Casimir bounds for spins 1/2 on a pentagonal prism with all its sides capped

All 15 sites have spin s = 1/2. H = Σ J Sᵢ·Sⱼ over 35 bonds:
J = 3 on 1–11, 1–15, 2–11, 2–12, 3–12, 3–13, 4–13, 4–14, 5–14, 5–15, 6–11, 6–15, 7–11, 7–12, 8–12, 8–13, 9–13, 9–14, 10–14, 10–15
J = 1 on 1–2, 1–5, 2–3, 3–4, 4–5, 6–7, 6–10, 7–8, 8–9, 9–10
J = −1 on 1–6, 2–7, 3–8, 4–9, 5–10
Bound E₀, the lowest of its 32,768 energies, by splitting H into solvable pieces.

Bounds are rounded outwards (lower ones down, upper ones up). Gaps, the slack and its shares come from the printed numbers.

If H is a sum of pieces, E₀ is at least the sum of their lowest eigenvalues. S(A) sums the spins on the sites A, so S(A)² = Σ s(s+1) + 2Σ Sᵢ·Sⱼ. Two such spins of sizes a and b, coupled to c (written a ⊗ b → c), have S(A)·S(B) = [c(c+1) − a(a+1) − b(b+1)]/2. Images are under the 20 symmetries generated by (2 5)(3 4)(7 10)(8 9)(11 15)(12 14), (1 2)(3 5)(6 7)(8 10)(12 15)(13 14) and (1 6)(2 7)(3 8)(4 9)(5 10).

Minimizing each bond, E₀ ≥ −10×(1/2)×(1/2 + 1) − 5×(1/2)×(1/2) − 20×3×(1/2)×(1/2 + 1) = −53.75. That would need S₁·S(2,5,11,15) = −4×0.75 = −3, below its minimum −1.5.

A star is a site with some of its neighbours. A linear program shares the couplings among stars:
  0.5 S₁·S(2,5,11,15) ≥ −0.5×(1/2)×(2 + 1) = −0.75 [10 images]
  2.5 S₁₁·S(1,2,6,7) ≥ −2.5×(1/2)×(2 + 1) = −3.75; likewise S₁₂·S(2,3,7,8), S₁₃·S(3,4,8,9), S₁₄·S(4,5,9,10) and S₁₅·S(1,5,6,10)
  −S₁·S₆ ≥ −(1/2)×(1/2) = −0.25; likewise S₂·S₇, S₃·S₈, S₄·S₉ and S₅·S₁₀
Pairs in several pieces get their full J: 2×0.5 = 1 on 1–2; 2.5 + 0.5 = 3 on 1–11 (and pairs equivalent by symmetry). So E₀ ≥ −10×0.75 − 5×3.75 − 5×0.25 = −27.5. No weights do better: ⟨Sᵢ·Sⱼ⟩ = −0.375 on 1–2, 1–11; 0.25 on 1–6 (and images) obeys all such inequalities at this energy. But it makes S(1,2,11)² = 2.25 + 2×(−3×0.375) = 0, below its minimum 0.75.

Adding triangles:
  2 S₁₁·S(1,2,6,7) ≥ −2×(1/2)×(2 + 1) = −3; likewise S₁₂·S(2,3,7,8), S₁₃·S(3,4,8,9), S₁₄·S(4,5,9,10) and S₁₅·S(1,5,6,10)
  0.5 S(1,2,11)² ≥ 0.5×(1/2)×(3/2) = 0.375 [10 images]
  −S₁·S₆ ≥ −(1/2)×(1/2) = −0.25; likewise S₂·S₇, S₃·S₈, S₄·S₉ and S₅·S₁₀
Pairs in several pieces get their full J: 2 + 1 = 3 on 1–11 (and pairs equivalent by symmetry). Subtract the squares' s(s+1) terms, 15×0.75 = 11.25. So E₀ ≥ −5×3 + 10×0.375 − 5×0.25 − 11.25 = −23.75. Bicliques such as S(1,7)·S(2,6,11) gain nothing.

S(A)², S(B)² and S(A)·S(B) commute, so mixed pieces are solvable too, bonded or not:
  3 S₁₁·S(1,2,6,7) + 0.35 S(1,2,6,7)² is least at 1/2 ⊗ 2 → 3/2: 3×(−1.5) + 0.35×6 = −2.4 [5 images]
  −0.7 S(1,2)·S(6,7) + 0.15 S(1,2)² + 0.15 S(6,7)² is least at 1 ⊗ 1 → 2: −0.7×1 + 0.15×2 + 0.15×2 = −0.1 [5 images]
  −S₁·S₆ ≥ −(1/2)×(1/2) = −0.25; likewise S₂·S₇, S₃·S₈, S₄·S₉ and S₅·S₁₀
Pairs in several pieces get their full J: 0.7 + 0.3 = 1 on 1–2; 2×0.7 − 2×0.7 − 1 = −1 on 1–6; 0.7 − 0.7 = 0 on 1–7 (and pairs equivalent by symmetry). Subtract the squares' s(s+1) terms, 10×0.75 = 7.5. So E₀ ≥ −5×2.4 − 5×0.1 − 5×0.25 − 7.5 = −21.25.

Any state's mean energy bounds E₀ from above. A collinear state with 11…15 down frustrates 1–2, 1–5, 2–3, 3–4, 4–5, 6–7, 6–10, 7–8, 8–9, 9–10 and gives −20×0.75 − 5×0.25 + 10×0.25 = −13.75. In a coupled state Sᵢ acts as gᵢS(A) (projection theorem), with g = 1 at first. Joining A to B adds the energy K times the product S(A)·S(B), where K = Σ J gᵢgⱼ over the bonds between them:
  Align S(1,2,6,7) to 2: g = 1/4, inner bonds 2×1×0.25 − 2×1×0.25 = 0.
  Align S(3,8) to 1: g = 1/2, inner bonds −1×0.25 = −0.25.
  Align S(4,9) to 1: g = 1/2, inner bonds −1×0.25 = −0.25.
  Align S(5,10) to 1: g = 1/2, inner bonds −1×0.25 = −0.25.
  S(3,8) with S₁₂, 1 ⊗ 1/2 → 1/2: product (0.75 − 2 − 0.75)/2 = −1, K = 2×3×(1/2) = 3, energy −3; g scales by (2 − 1)/0.75 = 4/3 and −1/3.
  S(3,8,12) with S(4,9), 1/2 ⊗ 1 → 3/2: product (3.75 − 0.75 − 2)/2 = 0.5, K = 2×1×(1/2)×(2/3) = 2/3, energy 1/3; g scales by (0.75 + 0.5)/3.75 = 1/3 and 2/3.
  S(3,4,8,9,12) with S₁₃, 3/2 ⊗ 1/2 → 1: product (2 − 3.75 − 0.75)/2 = −1.25, K = 2×3×(2/9) + 2×3×(1/3) = 10/3, energy −25/6; g scales by (3.75 − 1.25)/2 = 5/4 and −1/4.
  S(3,4,8,9,12,13) with S(5,10), 1 ⊗ 1 → 2: product (6 − 2 − 2)/2 = 1, K = 2×1×(5/12)×(1/2) = 5/12, energy 5/12; g scales by 1/2 and 1/2.
  S(3,4,5,8,9,10,12,13) with S₁₄, 2 ⊗ 1/2 → 3/2: product (3.75 − 6 − 0.75)/2 = −1.5, K = 2×3×(5/24) + 2×3×(1/4) = 2.75, energy −4.125; g scales by (6 − 1.5)/3.75 = 6/5 and −1/5.
  S(1,2,6,7) with S₁₁, 2 ⊗ 1/2 → 3/2: product (3.75 − 6 − 0.75)/2 = −1.5, K = 4×3×(1/4) = 3, energy −4.5; g scales by (6 − 1.5)/3.75 = 6/5 and −1/5.
  S(1,2,6,7,11) with S(3,4,5,8,9,10,12,13,14), 3/2 ⊗ 3/2 → 3: product (12 − 3.75 − 3.75)/2 = 2.25, K = 2×1×(3/10)×(3/10) + 2×1×(1/6)×(3/10) + 2×3×(−1/12)×(3/10) = 0.13, energy 0.2925; g scales by 1/2 and 1/2.
  S(1…14) with S₁₅, 3 ⊗ 1/2 → 5/2: product (8.75 − 12 − 0.75)/2 = −2, K = 4×3×(3/20) = 1.8, energy −3.6.
So E₀ ≤ −3×0.25 − 3 + 1/3 − 25/6 + 5/12 − 4.125 − 4.5 + 0.2925 − 3.6 < −19.099, with S = 5/2.

method | certified E₀ | relative gap to −20.959
35 bonds | ≥ −53.750 | 156%
+ 315 stars | ≥ −27.500 | 31%
+ 20 triangles | ≥ −23.750 | 13%
+ 40 bicliques | ≥ −23.750 | 13%
15 pieces as above | ≥ −21.250 | 1.4%
SDP, ⟨O†O⟩ ≥ 0 for O linear in the spins (10 moments, <0.1 s) | ≥ −41.251 | 96.8%
SDP, O quadratic (251 moments, 0.3 s) | ≥ −21.164 | 0.98%
collinear | ≤ −13.750 | 34%
coupled | ≤ −19.099 | 8.9%
matrix-product state (55 multiplets kept, S = 5/2, 1 s) | ≤ −20.959 | 0

Uncertified ⟨Sᵢ·Sⱼ⟩, averaged over images, in the matrix-product state (coupled state in brackets): 0.206 (0.188) on 1–2, 0.250 (0.250) on 1–6, −0.363 (−0.329) on 1–11. The last split's slack, −20.959 + 21.25 = 0.291, divides among its pieces by how far their means in that state (from unrounded correlations) exceed their minima:
piece | mean | minimum | share with images
−0.7 S(1,2)·S(6,7) + 0.15 S(1,2)² + 0.15 S(6,7)² | −0.0652 | −0.1 | 60%
3 S₁₁·S(1,2,6,7) + 0.35 S(1,2,6,7)² | −2.3768 | −2.4 | 40%
−S₁·S₆ | −0.24998 | −0.25 | <0.5%